As–H stretches of vinylarsine with 4 quanta

In vinylarsine (SMILES C=C[AsH2]), with the dihedral C–C–As–(lone pair) near 0°, take 2 As–H bonds that share their As atom, namely those of the AsH₂ group, and no other motion. With Δrᵢ a bond's extension and Morse parameters a = 1.55 Å⁻¹, let xᵢ = aᵢΔrᵢ ∈ ℝ, pᵢ = −i∂/∂xᵢ and yᵢ = 1 − exp(−xᵢ). Masses, angles and B3LYP/def2-SVP force constants, rounded, give in cm⁻¹

H = 40.7(p₁² + p₂²) − 0.02p₁p₂ + 28600(y₁² + y₂²) − 100y₁y₂.

With eigenvalues E₀ ≤ E₁ ≤ … counted by multiplicity, enclose the cluster E₁₀ to E₁₄, in which the bonds share 4 quanta. All claims are about this model, not about experiment.

Bounds, including derived ones and the highest Ritz value, are rounded outwards (lower ones down, upper ones up), and the fraction paid for each cross term is rounded up. Percentages come from the printed numbers.

Uncoupled, the Morse levels are 2157.795(v + ½) − 40.7(v + ½)². In products of those states the cluster's diagonal energies are 9954.3 for |40⟩, |04⟩; 10198.1 for |31⟩, |13⟩; 10279.3 for |22⟩. Moving one quantum gives elements such as ⟨40|H|31⟩ = −3.7 and ⟨31|H|22⟩ = −4.5; for harmonic bonds 1 and 2 with a single quantum it would be −0.01·26.51 − 50/26.51 = −2.2, where 26.51 is √(28600/40.7). The eigenvalues of this block are the usual local-mode estimate, and are not bounds.

To count levels, pay for each cross term out of its two squares (2|ab| ≤ a² + b²). That leaves 0.999 of the pᵢ² terms and 0.998 of the yᵢ² terms, so H is at least a sum of Morse oscillators with levels 2154.558(v + ½) − 40.6593(v + ½)². It gives E₁₀ ≥ 9939.2, which is 15.0 too low. But it has just 15 states with at most 4 quanta, and the lowest of the others, |05⟩, proves E₁₅ ≥ 11687.2.

That is 1407 above the highest Ritz value in those 15 products, 10279.85, so Temple's inequality, with that Ritz vector's variance, gives E₁₄ ≥ 10279.82. For the other levels it would divide by spacings inside the cluster. Lehmann's method needs only the outer gap: if (H − λ)(H − 11687.2) is negative on a j-dimensional space, then E_(15−j) > λ. The table gives the distance between Lehmann's and Ritz's bounds before rounding (but with their floating-point margins), for three levels and for the widest in the cluster, which is also given relative to the cluster's spread of 326.

quanta in the basis | functions | E₀ | E₁₀ | E₁₄ | widest | widest/spread | time
≤ 4 | 15 | 2.0×10⁻⁷ | 0.0097 | 0.023 | 0.023 | 0.0071% | 20 ms
≤ 6 | 28 | 8.4×10⁻⁸ | 0.0010 | 0.0021 | 0.0021 | 0.00064% | 30 ms
≤ 8 | 45 | 1.1×10⁻⁷ | 2.7×10⁻⁵ | 4.1×10⁻⁵ | 5.5×10⁻⁵ | 1.7×10⁻⁵% | 30 ms
≤ 10 | 66 | 1.4×10⁻⁷ | 1.2×10⁻⁶ | 1.2×10⁻⁶ | 1.8×10⁻⁶ | 5.5×10⁻⁷% | 50 ms

The best enclosures are 2137.40893 ≤ E₀ ≤ 2137.40894 and the following. The last column is the Ritz state's weight on products with all quanta in one bond, uncertified.

level | enclosure | block's eigenvalue | which is | weight
E₁₀ | [9954.24391, 9954.24392] | 9954.24880 | too high | 1.00
E₁₁ | [9954.24555, 9954.24556] | 9954.25049 | too high | 1.00
E₁₂ | [10197.4098, 10197.4099] | 10197.41443 | too high | 0.0002
E₁₃ | [10198.3472, 10198.3473] | 10198.35386 | too high | 0.0002
E₁₄ | [10279.8318, 10279.8319] | 10279.83766 | too high | 1×10⁻⁸

The same calculation encloses the lower clusters. The lowest 2 levels of a cluster span [4.0590, 4.0591] with 1 quantum, [0.34226, 0.34228] with 2, [0.022210, 0.022230] with 3 and [0.001630, 0.001650] with 4. So for these As–H bonds the span provably shrinks from 1 to 4 quanta.

Gaps and ratios use the printed bounds unless stated. Intermediate decimals and uncertified values are each rounded from full precision.